Casimir bounds for Cu₇ as a ring of 7

All 7 sites are Cu²⁺ (s = 1/2). H = Σ J Sᵢ·Sⱼ over 7 bonds (model values, cm⁻¹):
J = 10 on 1–2, 1–7, 2–3, 3–4, 4–5, 5–6, 6–7
Bound E₀, the lowest of its 128 energies, by splitting H into solvable pieces.

Bounds are rounded outwards (lower ones down, upper ones up). Gaps, the slack and its shares come from the printed numbers.

If H is a sum of pieces, E₀ is at least the sum of their lowest eigenvalues. S(A) sums the spins on the sites A, so S(A)² = Σ s(s+1) + 2Σ Sᵢ·Sⱼ. Two such spins of sizes a and b, coupled to c (written a ⊗ b → c), have S(A)·S(B) = [c(c+1) − a(a+1) − b(b+1)]/2. Images are under the 14 symmetries generated by (2 7)(3 6)(4 5) and (1 2 3 4 5 6 7).

Minimizing each bond, E₀ ≥ −7×10×(1/2)×(1/2 + 1) = −52.5. That would need S₁·S(2,7) = −2×0.75 = −1.5, below its minimum −1.

A star is a site with some of its neighbours. A linear program shares the couplings among stars:
  5 S₁·S(2,7) ≥ −5×(1/2)×(1 + 1) = −5; likewise S₂·S(1,3), S₃·S(2,4), S₄·S(3,5), S₅·S(4,6), S₆·S(5,7) and S₇·S(1,6)
Pairs in several pieces get their full J: 2×5 = 10 on 1–2 (and pairs equivalent by symmetry). So E₀ ≥ −7×5 = −35.

S(A)², S(B)² and S(A)·S(B) commute, so mixed pieces are solvable too, bonded or not:
  (70/29) S(1…7)² ≥ (70/29)×(1/2)×(3/2) = 105/58
  −(100/29) S₁·S(3,4,5,6) + (25/29) S(3,4,5,6)² is least at 1/2 ⊗ 1 → 3/2: −(100/29)×(1/2) + (25/29)×2 = 0 [7 images]
  −(20/29) S₁·S(3,6) + (5/29) S(3,6)² is least at 1/2 ⊗ 1 → 3/2: −(20/29)×(1/2) + (5/29)×2 = 0 [7 images]
Pairs in several pieces get their full J: 140/29 + 3×50/29 = 10 on 1–2; 140/29 + 2×50/29 − 2×20/29 − 2×100/29 = 0 on 1–3; 140/29 + 50/29 + 10/29 − 2×100/29 = 0 on 1–4 (and pairs equivalent by symmetry). Subtract the squares' s(s+1) terms, (1260/29)×(3/4) = 945/29. So E₀ ≥ 105/58 − 945/29 = −1785/58.

Any state's mean energy bounds E₀ from above. A collinear state with 2, 4, 6 down frustrates 1–7 and gives −6×2.5 + 2.5 = −12.5. In a coupled state Sᵢ acts as gᵢS(A) (projection theorem), with g = 1 at first. Joining A to B adds the energy K times the product S(A)·S(B), where K = Σ J gᵢgⱼ over the bonds between them:
  Align S(2,7) to 1: g = 1/2.
  S₃ with S₄, 1/2 ⊗ 1/2 → 0: product (0 − 0.75 − 0.75)/2 = −0.75, K = 10, energy −7.5.
  S₁ with S(2,7), 1/2 ⊗ 1 → 1/2: product (0.75 − 0.75 − 2)/2 = −1, K = 2×10×(1/2) = 10, energy −10; g scales by (0.75 − 1)/0.75 = −1/3 and 4/3.
  S(1,2,7) with S₅, 1/2 ⊗ 1/2 → 1: product (2 − 0.75 − 0.75)/2 = 0.25, K = 0, energy 0; g scales by 1/2 and 1/2.
  S(1,2,5,7) with S₆, 1 ⊗ 1/2 → 1/2: product (0.75 − 2 − 0.75)/2 = −1, K = 10×(1/2) + 10×(1/3) = 25/3, energy −25/3.
So E₀ ≤ −7.5 − 10 − 25/3 = −155/6, with S = 1/2 carried by S(1,2,5,6,7).

method | certified E₀ | relative gap to −28.551
7 bonds | ≥ −52.500 | 84%
+ 7 stars | ≥ −35.000 | 23%
15 pieces as above | ≥ −30.776 | 7.8%
SDP, ⟨O†O⟩ ≥ 0 for O linear in the spins (3 moments, <0.1 s) | ≥ −47.301 | 66%
SDP, O quadratic (15 moments, <0.1 s) | ≥ −29.960 | 4.9%
collinear | ≤ −12.500 | 56%
coupled | ≤ −25.833 | 9.5%
diagonalization (blocks ≤ 14, <0.1 s) | −28.552 to −28.551 | 0

Uncertified ⟨Sᵢ·Sⱼ⟩, averaged over images, in one of the degenerate ground states (coupled state in brackets): −0.408 (−0.369) on 1–2. The last split's slack, −28.551 + 30.776 = 2.225, divides among its pieces by how far their means in that state (from unrounded correlations) exceed their minima:
piece | mean | minimum | share with images
−(100/29) S₁·S(3,4,5,6) + (25/29) S(3,4,5,6)² | 0.26 | 0 | 82%
−(20/29) S₁·S(3,6) + (5/29) S(3,6)² | 0.058 | 0 | 18%
(70/29) S(1…7)² | 105/58 | 105/58 | 0%

Diagonalization finds S = 1/2 for the ground state. It puts other total spins, led by 3/2, above −18.063, so at least 10.488 cm⁻¹ higher.